Onsager's lower bound for Es³¹⁺

The einsteinium ion Es³¹⁺ has 68 electrons and a fixed nucleus, with H = Σᵢ(−½∇ᵢ² − 99/rᵢ) + W (continuum, nonrelativistic, atomic units), where W sums 1/rᵢⱼ over 2278 pairs. Bound its lowest energy E by replacing W with a one-electron potential.

Bounds are rounded outwards (lower ones down, upper ones up). Gaps and percentages come from the printed numbers.

The Hartree–Fock determinant [Xe] 4f¹⁴ ¹S gives E ≤ −30135. Its repulsion, 8901, is a spherical Hartree energy of 9352 less X = 451 for exchange and self-interaction. Dropping W leaves hydrogenic shells with 2, 8, 18, 32 and 8 electrons, so E ≥ −99²(2/2 + 8/8 + 18/18 + 32/32 + 8/50) ≥ −40773.

Smear each electron into a unit cloud ∝ exp(−|x − xᵢ|²/s²). By Newton's theorem two clouds repel by at most 1/rᵢⱼ, and the 68 clouds minus any screening charge σ have positive Coulomb energy, a square that we drop. If σ is a sum of Gaussians with charges q and radii a,

W ≥ Σᵢu(rᵢ) − D,  u(r) = Σq erf(r/√(a² + s²))/r − 1/(√(2π)s),  D = ΣΣqq′/√(π(a² + a′²)).

The electrons are now independent, so E is at least the sum of the 68 lowest levels of −½∇² − 99/r + u, less D. One Gaussian, with q = 57, a = 0.16 and s = 0.045, makes u = 57 erf(r/√0.027625)/r − 1/(0.045√(2π)) and D = 57²/(0.16√(2π)) ≤ 8101.03. Sturm counts bound the levels from below, per electron: 1s² −4523.82, 2s² −865.89, 2p⁶ −860.69, 3s² −246.61, 3p⁶ −238.42, 3d¹⁰ −220.43, 4s² −104.31, 4p⁶ −99.28, 4d¹⁰ −88.49, 4f¹⁴ −70.13, 5s² −62.34, 5p⁶ −60.03, so E ≥ −23227.48 − 8101.03 ≥ −31329.

Mean radii run from 0.015 to 0.63, so let each electron take, at each r, the allowed s that makes u largest. Each row refits the parameters (the first four rows start from the later ones), and its gap is measured from −30135.

Gaussians in σ | total charge | allowed widths | E ≥ | gap | gap/X | seconds
1 | 57 | 0.045 | −31329 | 1194 | 2.65 | 0.7
4 | 68 | 0.037 | −30953 | 818 | 1.81 | 0.9
4 | 68.1 | 0.022, 0.067 | −30700 | 565 | 1.25 | 1
5 | 68 | 0.017, 0.038, 0.088 | −30636 | 501 | 1.11 | 1
1 | 55.9 | all | −31116 | 981 | 2.18 | 0.6
2 | 65.2 | all | −30618 | 483 | 1.07 | 0.8
3 | 66.7 | all | −30577 | 442 | 0.980 | 2
4 | 67.7 | all | −30571 | 436 | 0.967 | 3
5 | 67.9 | all | −30570 | 435 | 0.965 | 4

Of the first row's gap, more Gaussians alone remove 31%, free widths alone 18%, and both 64%.

With the single width 0.037, (q, a) = (5.3, 0.045), (14.9, 0.092), (33.9, 0.24), (13.9, 0.47) gives D ≤ 8875.39 and, per electron, the lower bounds 1s² −4453.21, 2s² −825.72, 2p⁶ −812.92, 3s² −240.27, 3p⁶ −230.38, 3d¹⁰ −208.15, 4s² −91.57, 4p⁶ −86.50, 4d¹⁰ −76.03, 4f¹⁴ −60.96, 5s² −49.34, 5p⁶ −47.09, so E ≥ −22076.80 − 8875.39 ≥ −30953.

The last row's (q, a) = (1.5, 0.014), (5, 0.038), (14.3, 0.094), (33.6, 0.24), (13.5, 0.49) gives D ≤ 9175.24 (the unrounded sum of self-energies near 64.1, 262, 868, 1877, 148 and cross terms near 209, 255, 237, 46.6, 796, 780, 155, 2103, 437, 938). At a few radii, with one term for each Gaussian and the smeared electron's self-energy last, adding the terms as rounded:

r | best s | u(r) | screened charge 99 − ru
0.01 | 0.011 | 86 + 140 + 170 + 158 + 31 − 36 = 549 | 93.5
0.02 | 0.013 | 65 + 130 + 168 + 157 + 31 − 31 = 520 | 88.6
0.05 | 0.022 | 29.8 + 89.3 + 153.3 + 155.1 + 30.9 − 18.1 = 440.3 | 77.0
0.1 | 0.035 | 15.0 + 49.7 + 120.3 + 147.9 + 30.6 − 11.4 = 352.1 | 63.8
0.2 | 0.060 | 7.5 + 25.0 + 70.7 + 125.5 + 29.2 − 6.6 = 251.3 | 48.7
0.5 | 0.15 | 3.00 + 10.00 + 28.60 + 66.36 + 22.47 − 2.66 = 127.77 | 35.1
1 | 0.37 | 1.50 + 5.00 + 14.30 + 33.55 + 13.21 − 1.08 = 66.48 | 32.5

Its lowest levels, beside those of the bare nucleus:

subshell | electrons | −99²/2n² | level ≥ | running sum
1s | 2 | −4901 | −4367.97 | −8735.94
2s | 2 | −1225 | −804.01 | −10343.96
2p | 6 | −1225 | −783.09 | −15042.50
3s | 2 | −545 | −235.03 | −15512.56
3p | 6 | −545 | −224.22 | −16857.88
3d | 10 | −545 | −203.52 | −18893.08
4s | 2 | −306 | −86.61 | −19066.30
4p | 6 | −306 | −81.36 | −19554.46
4d | 10 | −306 | −71.40 | −20268.46
4f | 14 | −306 | −57.47 | −21073.04
5s | 2 | −196 | −41.92 | −21156.88
5p | 6 | −196 | −39.54 | −21394.12

So E ≥ −21394.12 − 9175.24 ≥ −30570, and the gap of 435 is 1.4% of the upper bound's size and 4.9% of the repulsion. Deleting each Gaussian in turn, without refitting, costs 64, 322, 1135, 2172 and 157.

Evaluating each step in the determinant splits the gap (uncertified):

source | first row | last row
smearing | 520 | 190
square: clouds about their mean | 315 | 241
square: that mean minus σ | 304 | 1
the rest: orbital relaxation, mesh and rounding | 55 | 3

The hole energy, u minus the potential of σ, stands in for exchange. Per electron:

orbital | ⟨r⟩ | s there | exchange | hole energy | ratio
1s | 0.015 | 0.012 | −35.0 | −53.3 | 1.5
2s | 0.064 | 0.026 | −14.7 | −25.5 | 1.7
2p | 0.054 | 0.023 | −14.6 | −28.2 | 1.9
3s | 0.16 | 0.050 | −7.66 | −13.8 | 1.8
3p | 0.15 | 0.047 | −7.54 | −14.6 | 1.9
3d | 0.13 | 0.042 | −7.39 | −15.4 | 2.1
4s | 0.33 | 0.091 | −4.19 | −7.58 | 1.8
4p | 0.33 | 0.091 | −4.03 | −7.72 | 1.9
4d | 0.32 | 0.089 | −3.74 | −7.79 | 2.1
4f | 0.30 | 0.083 | −3.38 | −7.82 | 2.3
5s | 0.62 | 0.20 | −1.71 | −3.70 | 2.2
5p | 0.63 | 0.20 | −1.48 | −3.66 | 2.5

Summed over the determinant's electrons, hole energies overshoot exchange by 37, 103, 135, 132 and 17 in shells n = 1, 2, 3, 4 and 5. The gap is 11 times the 5p orbital's binding energy, 38.2, far too coarse for ionization energies.